Weighted Anderson clusters for the spin-½ Heisenberg strip of corner-sharing triangles with pendant spins

Each cell n ∈ ℤ has spins aₙ, bₙ and cₙ of length ½ (ħ = 1), and

H = Σₙ [−aₙ·bₙ − bₙ·aₙ₊₁ + 1.5 aₙ·aₙ₊₁ + bₙ·cₙ].

Bound the ground-state energy per cell, e, by sharing each coupling among its copies in a finite cluster, equally and then optimally.

Gaps come from the printed, rounded bounds.

If the translates of K add up to H, then e is at least K's lowest level. All bounds are verified and rounded outwards. On the consecutive sites a₁, b₁, c₁, a₂ (written a₁…a₂), equal shares give

K = −a₁·b₁ − b₁·a₂ + (3/2) a₁·a₂ + b₁·c₁.

For total spin 0, with a₁ + b₁ of length 0 or 1, the matrix is [[3/4, 7√3/8], [7√3/8, −1]]. The sectors of K begin at −1.875 for total spin 0 (2 multiplets), −0.875 for 1 (3) and 0.125 for 2 (1). So e ≥ −1.875.

On a₁…a₄, equal shares give

K = −(1/3) (a₁·b₁ + a₂·b₂ + a₃·b₃ + b₁·a₂ + b₂·a₃ + b₃·a₄) + (1/2) (a₁·a₂ + a₂·a₃ + a₃·a₄) + (1/3) (b₁·c₁ + b₂·c₂ + b₃·c₃).

The lowest sectors of K begin at −1.5871 for total spin 0 (42 multiplets), −1.325 for 1 (90), −1.040 for 2 (75) and −0.748 for 3 (35). So e ≥ −1.588.

The lowest multiplet has ⟨a₁·b₁⟩ = 0.02, ⟨a₂·b₂⟩ = 0.06 and ⟨a₃·b₃⟩ = 0.001; ⟨b₁·a₂⟩ = 0.001, ⟨b₂·a₃⟩ = 0.06 and ⟨b₃·a₄⟩ = 0.02; ⟨a₁·a₂⟩ = −0.67, ⟨a₂·a₃⟩ = −0.24 and ⟨a₃·a₄⟩ = −0.67; ⟨b₁·c₁⟩ = −0.748, ⟨b₂·c₂⟩ = −0.730 and ⟨b₃·c₃⟩ = −0.748. To first order, moving part of a positive coupling to a copy with a higher mean, or of a negative coupling to a copy with a lower mean, raises the level, though the joint optimum need not follow this for every copy. Optimizing and rounding gives

K = −0.3 a₁·b₁ − 0.3 a₂·b₂ − 0.4 a₃·b₃ − 0.4 b₁·a₂ − 0.3 b₂·a₃ − 0.3 b₃·a₄ + 0.4 a₁·a₂ + 0.7 a₂·a₃ + 0.4 a₃·a₄ + 0.4 b₁·c₁ + 0.2 b₂·c₂ + 0.4 b₃·c₃.

The lowest sectors of K begin at −1.53504 for total spin 0, −1.414 for 1, −1.221 for 2 and −0.880 for 3. So e ≥ −1.536. This cluster's −1.535 in the table below uses the shares before rounding.

Matrix-product states of bond dimension χ give e ≤ −1.191 (χ = 2), −1.436 (χ = 4), −1.455 (χ = 8), −1.457 (χ = 16) and −1.458 (χ = 32 to 48). For 13 of the 28 clusters tried, picked by their results, the table has the lower bound with equal shares, that level's total spin, and the bound with optimized shares. A gap is the distance to −1.458 as a fraction of |e| ≈ 1.458.

cluster | spins | states | equal shares | total spin | gap | optimized | gap | time
a₁…a₂ | 4 | 16 | −1.875 | 0 | 29% | −1.875 | 29% | 0.01 s
c₁…a₃ | 5 | 32 | −1.875 | ½ | 29% | −1.875 | 29% | 0.01 s
a₁…c₂ | 6 | 64 | −1.914 | 0 | 31% | −1.875 | 29% | 0.03 s
a₁…a₃ | 7 | 128 | −1.546 | ½ | 6.0% | −1.543 | 5.8% | 0.02 s
c₁…a₄ | 8 | 256 | −1.546 | degenerate | 6.0% | −1.543 | 5.8% | 0.05 s
a₁…c₃ | 9 | 512 | −1.572 | ½ | 7.8% | −1.543 | 5.8% | 0.1 s
a₁…a₄ | 10 | 1024 | −1.588 | 0 | 8.9% | −1.535 | 5.3% | 0.2 s
a₁…b₄ | 11 | 2048 | −1.607 | ½ | 10% | −1.535 | 5.3% | 0.4 s
b₁…c₄ | 11 | 2048 | −1.589 | ½ | 9.0% | −1.543 | 5.8% | 0.3 s
c₁…a₅ | 11 | 2048 | −1.588 | ½ | 8.9% | −1.535 | 5.3% | 0.4 s
a₁…c₄ | 12 | 4096 | −1.601 | 0 | 9.8% | −1.535 | 5.3% | 1 s
a₁…a₅ | 13 | 8192 | −1.516 | ½ | 4.0% | −1.493 | 2.4% | 1 s
c₁…a₆ | 14 | 16384 | −1.516 | degenerate | 4.0% | −1.493 | 2.4% | 2 s

So −1.493 ≤ e ≤ −1.458. The lower bound comes from the row a₁…a₅, whose shares are listed below. On a₁…b₄ optimizing gains 0.072. With the rest kept equal, reweighting aₙ·bₙ and bₙ·aₙ₊₁ alone recovers 48% of the unrounded gain; aₙ·aₙ₊₁ alone, 58%; bₙ·cₙ alone, 5% (separate gains need not add up).

On a₁…a₅, the rounded shares below, listed from left to right, prove e ≥ −1.493. At the optimum, some state of the lowest level gives all copies of a term one mean. The means are uncertified.

term | copies' means at equal shares | new shares | common mean at the optimum | trial state
aₙ·bₙ | 0.04, 0.04, 0.06, 0.01 | −0.21, −0.25, −0.28, −0.26 | 0.039 | 0.040
bₙ·aₙ₊₁ | 0.01, 0.06, 0.04, 0.04 | −0.26, −0.28, −0.25, −0.21 | 0.038 | 0.040
aₙ·aₙ₊₁ | −0.58, −0.36, −0.36, −0.58 | 0.25, 0.5, 0.5, 0.25 | −0.453 | −0.427
bₙ·cₙ | −0.74, −0.73, −0.73, −0.74 | 0.32, 0.18, 0.18, 0.32 | −0.736 | −0.737

Periodic rings have the uncertified energies per cell −1.2389 for 3 cells (above [−1.493, −1.458]), −1.5284 for 4 (below) and −1.3796 for 5 (above).